Lower bounds from smaller clusters, for charges (+4, −1, −1, −2) of masses (1, 1, 1, 1)

Four point charges move in continuous three-dimensional space, with H = Σ pᵢ²/2mᵢ + Σᵢ<ⱼ qᵢqⱼ/rᵢⱼ and ħ = 1. Particles 1 to 4 have charges +4, −1, −1, −2 and masses 1, 1, 1, 1. E is the bottom of the spectrum, at zero total momentum, with identical particles symmetric in space. Labels such as 12 name groups of particles. Bound E by splitting H.

Bounds are rounded outwards (lower ones down, upper ones up). Gaps, and percentages of them, come from the printed numbers.

If H is split into pieces, E is at least the sum of their ground energies. An attraction −g/r with kinetic energy νk²/2, where the momentum k is conjugate to the separation, has the ground energy −g²/(2ν). An isolated pair has ν = 1/mᵢ + 1/mⱼ:
attracting pairs | g | ν | energy alone
12, 13 | 4 | 2 | −4
14 | 8 | 2 | −16

Drop the repulsions (23, 24, 34) and divide each particle's kinetic energy equally among its attractions. Rounded down, the pairs get ν₁₂ = ν₁₃ = ν₁₄ = 4/3, so E ≥ −½[2 × 16/(4/3) + 64/(4/3)] = −36.000. Better, particle 1 gives all to 14. Then ν₁₂ = ν₁₃ = 1; ν₁₄ = 2, and E ≥ −½[2 × 16/1 + 64/2] = −32.000.

At zero total momentum p₁ can be eliminated, and any combination Σcₙpₙ with cⱼ − cᵢ = 1 (and c₁ = 0) is conjugate to the separation of i and j. A semidefinite program picks
k₁₂ = p₂ + 0.22p₃ + 0.13p₄, ν₁₂ = 1.636
k₁₃ = 0.22p₂ + p₃ + 0.13p₄, ν₁₃ = 1.636
k₁₄ = 0.38p₂ + 0.38p₃ + p₄, ν₁₄ = 1.935
To three decimals, Σνk² is 1.995p₂² + 1.995p₃² + 1.99p₄² + 1.999p₂·p₃ + 1.99p₂·p₄ + 1.99p₃·p₄, and twice the kinetic energy is 2p₂² + 2p₃² + 2p₄² + 2p₂·p₃ + 2p₂·p₄ + 2p₃·p₄. Unrounded, the latter minus the former is positive semidefinite. So E ≥ −½[2 × 16/1.636 + 64/1.935] ≥ −26.318.

A triple can also keep part of a repulsion. Each takes a positive part of the kinetic form, which fixes its three ν (rounded here, with their shares of the isolated values; the rest of each is spent in triples that lack that pair). Its energy is at least inf (hφ)/φ for its Hamiltonian h and any φ > 0 (Barta). Here log φ is a polynomial of 255 terms in compactified distances, and Bernstein expansions verify the infimum. With optimized shares:
123: potential −1.32/r₁₂ − 1.32/r₁₃ + 1/r₂₃, with ν₁₂ = 0.7949 (40%), ν₁₃ = 0.7949 (40%), ν₂₃ = 0.6721 (34%). Its pair 12 alone would have −1.096, and the triple is above −1.3565.
124 (and likewise 134): potential −2.68/r₁₂ − 4/r₁₄ + 2/r₂₄, with ν₁₂ = 1.0856 (54%), ν₁₄ = 0.9987 (50%), ν₂₄ = 0.8422 (42%). Its pair 14 alone would have −8.010, and the triple is above −8.4690.
So E ≥ −1.3565 − 2 × 8.4690 ≥ −18.295.

From above, 200 correlated Gaussians give E ≤ −18.118, in ball arithmetic. Relative to that energy:
pieces | E ≥ | gap | seconds
pairs, equal shares | −36.000 | 99% | –
pairs, tuned shares | −32.000 | 77% | –
pairs, mixed momenta | −26.318 | 45% | 0.02
triples | −18.295 | 0.98% | 45
Thus −18.295 ≤ E ≤ −18.118, from the row for triples. Triples close 98% of the gap that pairs leave.

The rest is uncertified. The triples' own trial energies add up to −18.246, so up to about 28% of their gap comes from bounding them, and the rest from the splitting. With the repulsions dropped, the best triples would give about −26.0. In the Gaussian state the repulsion is 0.736 (23) and 4.48 (24, 34), or 64% of the pairs' gap of 8.200. Each triple's mean in that state exceeds its bound. The last column is the loss, relative to |E|, of the best splitting without that triple and its copies.
triple | mean | excess, over all copies | loss without it
123 | −1.3170 | 0.0395 | 4.8%
124 (×2) | −8.4005 | 0.1370 | 35%

The relaxations' optimal ⟨1/r⟩, beside the Gaussian state's:
pairs | coupling | pairs' optimum | triples' optimum | Gaussians
12, 13 | −4 | 2.44 | 1.3 | 1.24
14 | −8 | 4.13 | 3.9 | 3.94
23 | +1 | dropped | 0.72 | 0.736
24, 34 | +2 | dropped | 1.1 | 1.12